Weighted clusters for the spin-1/2 J–Q model on a bond-depleted face-centred cubic lattice, J = (1, 1, 1, 1), Q = 0.5

Spins 1/2 sit on an infinite face-centred cubic lattice with 1/9 of its bonds removed. Its 3D cell has three sites (A, B1, B2), and B1(−1,0,0) is B1 shifted by (−1,0,0) cells. Each cell's 16 bonds form four symmetry classes:
class 1, J₁ = 1: A–B1, A–B1(−1,0,0), A–B1(0,−1,0), A–B1(−1,−1,0), A–B2, A–B2(1,0,0), A–B2(0,−1,0), A–B2(1,−1,0) (making sheets)
class 2, J₂ = 1: B1–B2(0,0,−1), B1–B2(1,0,−1), B1–B2(0,−1,−1), B1–B2(1,−1,−1) (making sheets)
class 3, J₃ = 1: A–A(1,0,0), A–A(0,1,0) (making sheets)
class 4, J₄ = 1: B1–B1(0,1,0), B2–B2(1,0,0) (making chains)
H = Σ J Sᵢ·Sⱼ − Q Σ R counts each bond once, with Q = 0.5 and ħ = 1. Each cell has a term R on the ring A–A(0,1,0)–A(1,1,0)–A(1,0,0). On a ring 1–2–3–4, R = Π₁₂Π₃₄ + Π₁₄Π₂₃, with the singlet projector Πᵢⱼ = 1/4 − Sᵢ·Sⱼ. Bound the ground-state energy per site, e.

Bounds are rounded outwards (lower ones down, upper ones up). Gaps and percentages come from the printed numbers.

Let c₁, c₂, c₃, c₄ be the means of ⟨S·S⟩ over each class and r that of ⟨R⟩ over the rings. Then e = (8/3)c₁ + (4/3)c₂ + (2/3)c₃ + (2/3)c₄ − (1/6)r. One bond has S·S = −3/4, 1/4 at total spin 0, 1, with levels −0.75, 0.25. R lies between 0 and 3/2. Term by term, e ≥ −(17/3) × 0.75 = −4.2500.

Any state bounds e from above. These repeat a unit along the given cell vectors, perhaps with commuting or disjoint gates on top, so that interval arithmetic can evaluate them on the infinite lattice.
optimized unit | repeated by | e ≤
six unentangled spins | (1,1,2) (1,0,0) (0,1,0) | −0.6666
one 12-site cluster | (1,1,2) (1,1,0) (1,−1,0) | −0.7421
one 12-site cluster joined by three 4-site gates | (1,1,2) (1,1,0) (1,−1,0) | −0.7841

For Anderson's cluster bound, spread one cell's total couplings, 8 for c₁, 4 for c₂, 2 for c₃, 2 for c₄ and −0.5 for r, over the matching terms in a cluster, to make an operator W. Averaged over its symmetry copies, ⟨W⟩ = 3e in the ground state, so e ≥ λ/3 for its lowest eigenvalue λ. The weights can be tuned, and other terms added with weights that cancel over equivalent places, since neither changes that average. These are five of 38 clusters tried with tuned weights, each the best trade-off of bound and simplicity in its size range, except II, picked as a weaker contrast:
I, a triangle with five of its 22 neighbours: A, B1, A(1,0,0), B1(0,−1,0), A(0,1,0), A(1,1,0), B2(0,−1,−1), B2(1,−1,−1)
II, B1 with eight of its ten neighbours: B1, A, A(1,0,0), A(0,1,0), A(1,1,0), B2(0,0,−1), B2(1,0,−1), B2(0,−1,−1), B2(1,−1,−1)
III, B1 with its ten neighbours: B1, B1(0,1,0), B1(0,−1,0), A, A(1,0,0), A(0,1,0), A(1,1,0), B2(0,0,−1), B2(1,0,−1), B2(0,−1,−1), B2(1,−1,−1)
IV, B1 with its ten neighbours and two further sites: B1, A, A(1,0,0), A(0,1,0), A(1,1,0), B2(1,0,0), B2(0,0,−1), B2(1,0,−1), B2(0,−1,−1), B2(1,−1,−1), A(0,0,−1), B1(0,1,0), B1(0,−1,0)
V, B1 with its ten neighbours and four further sites: B1, A, A(1,0,0), A(0,1,0), A(1,1,0), B2(1,0,0), B2(0,0,−1), B2(1,0,−1), B2(0,−1,−1), B2(1,−1,−1), A(0,0,−1), B1(0,1,0), B1(0,−1,0), B1(1,0,0), B1(−1,0,0)

The table has certified lower bounds on e, with the number of free weights in brackets. The gap is from a row's best bound to the best trial state's energy, relative to 0.7633, that state's depth below the infinite-temperature energy −1/48.
cluster | sites | bonds by class | equal weights | tuned weights | added pair terms | added four-site terms | gap | seconds
I | 8 | 6+4+4+2 | −1.1891 | −1.0834 (6) | none free | −1.0834 (18) | 39% | 0.2
II | 9 | 4+4+4+2 | −1.3334 | −1.3334 (1) | none free | −1.3334 (2) | 72% | <0.1
III | 11 | 8+8+4+4 | −1.2048 | −0.9830 (4) | none free | −0.9639 (13) | 24% | 0.7
IV | 13 | 16+8+4+4 | −1.2390 | −0.9802 (6) | −0.9801 (8) | not run | 26% | 1
V | 15 | 20+12+4+4 | −1.2036 | −0.9789 (8) | −0.9773 (15) | not run | 25% | 19
On III, tuned weights close 53% of the gap from −1.2048, added pair terms none and added four-site terms 4.5%. The 8 sites of I beat the 9 of II by 0.25.

Number the sites of IV from 1 to 13. Each row's terms share its weight evenly.
for | terms | equal weight | mean in a ground state of that W | tuned weight
c₁ | 1–2, 1–3, 1–4, 1–5 | 2 | 0.001 | 6.44
c₁ | 2–6, 3–6, 4–6, 5–6 | 2 | −0.001 | 0.82
c₁ | 2–13, 3–13, 4–12, 5–12 | 2 | −0.030 | 0.74
c₁ | 7–11, 8–11, 9–11, 10–11 | 2 | −0.351 | 0
c₂ | 1–7, 1–8, 1–9, 1–10 | 2 | −0.351 | 3.24
c₂ | 7–12, 8–12, 9–13, 10–13 | 2 | −0.489 | 0.76
c₃ | 2–3, 4–5 | 1 | −0.464 | 1.06
c₃ | 2–4, 3–5 | 1 | −0.521 | 0.94
c₄ | 1–12, 1–13 | 1 | 0.201 | 1.29
c₄ | 7–8, 9–10 | 1 | 0.250 | 0.71
r | 2–4–5–3 | −0.5 | 1.479 | −0.5
Equal weights let c₁ be −0.351 on 7–11 but 0.001 on the equivalent 1–2. Tuning gives these two terms the weights 0 and 1.6, and both means become −0.179 in a mixture of the tuned W's lowest states. For total Sᶻ = 1/2, 3/2, 5/2, 7/2, 9/2, W's lowest levels are −2.9409, −2.9409, −2.9406, −2.9050, −2.6128, and no other sector goes below the least of them. With these rounded weights, interval Cholesky factorization proves W ≥ −2.9409, so e ≥ −0.9803. The table's −0.9802 comes from a separate certificate, with the weights tuned to seven decimals.

The best lower bound is the table's entry for III with added four-site terms, whose certificate isn't printed. So −0.9639 ≤ e ≤ −0.7841, which is 0.1175 to 0.2973 below the unentangled state's −0.6666. Diagonalizing 18 sites with periods (2,2,0) (2,−1,0) (1,0,1) gives an uncertified −0.7337, which the upper bound rules out for the infinite lattice.
uncertified mean | optimum of cluster III | best trial state | difference × coefficient in e
c₁ | −0.1368 | −0.2689 | −0.3523
c₂ | −0.1733 | −0.2761 | −0.1371
c₃ | −0.2557 | 0.2247 | 0.3203
c₄ | −0.1067 | 0.2272 | 0.2226
r | 0.7578 | 0.0015 | 0.1261
The last column adds up to 0.1796, which differs from cluster III's gap of 0.1798 owing to rounding.

Retuning cluster IV, without added terms, at other values of Q gives these bounds, beside some of its uncertified means:
Q | e ≥ | r
−0.1 | −0.9560 | 0.001
0.1 | −0.9561 | 0.01
0.3 | −0.9625 | 0.17
0.7 | −1.0584 | 1.50
0.9 | −1.1584 | 1.50
1.3 | −1.3584 | 1.50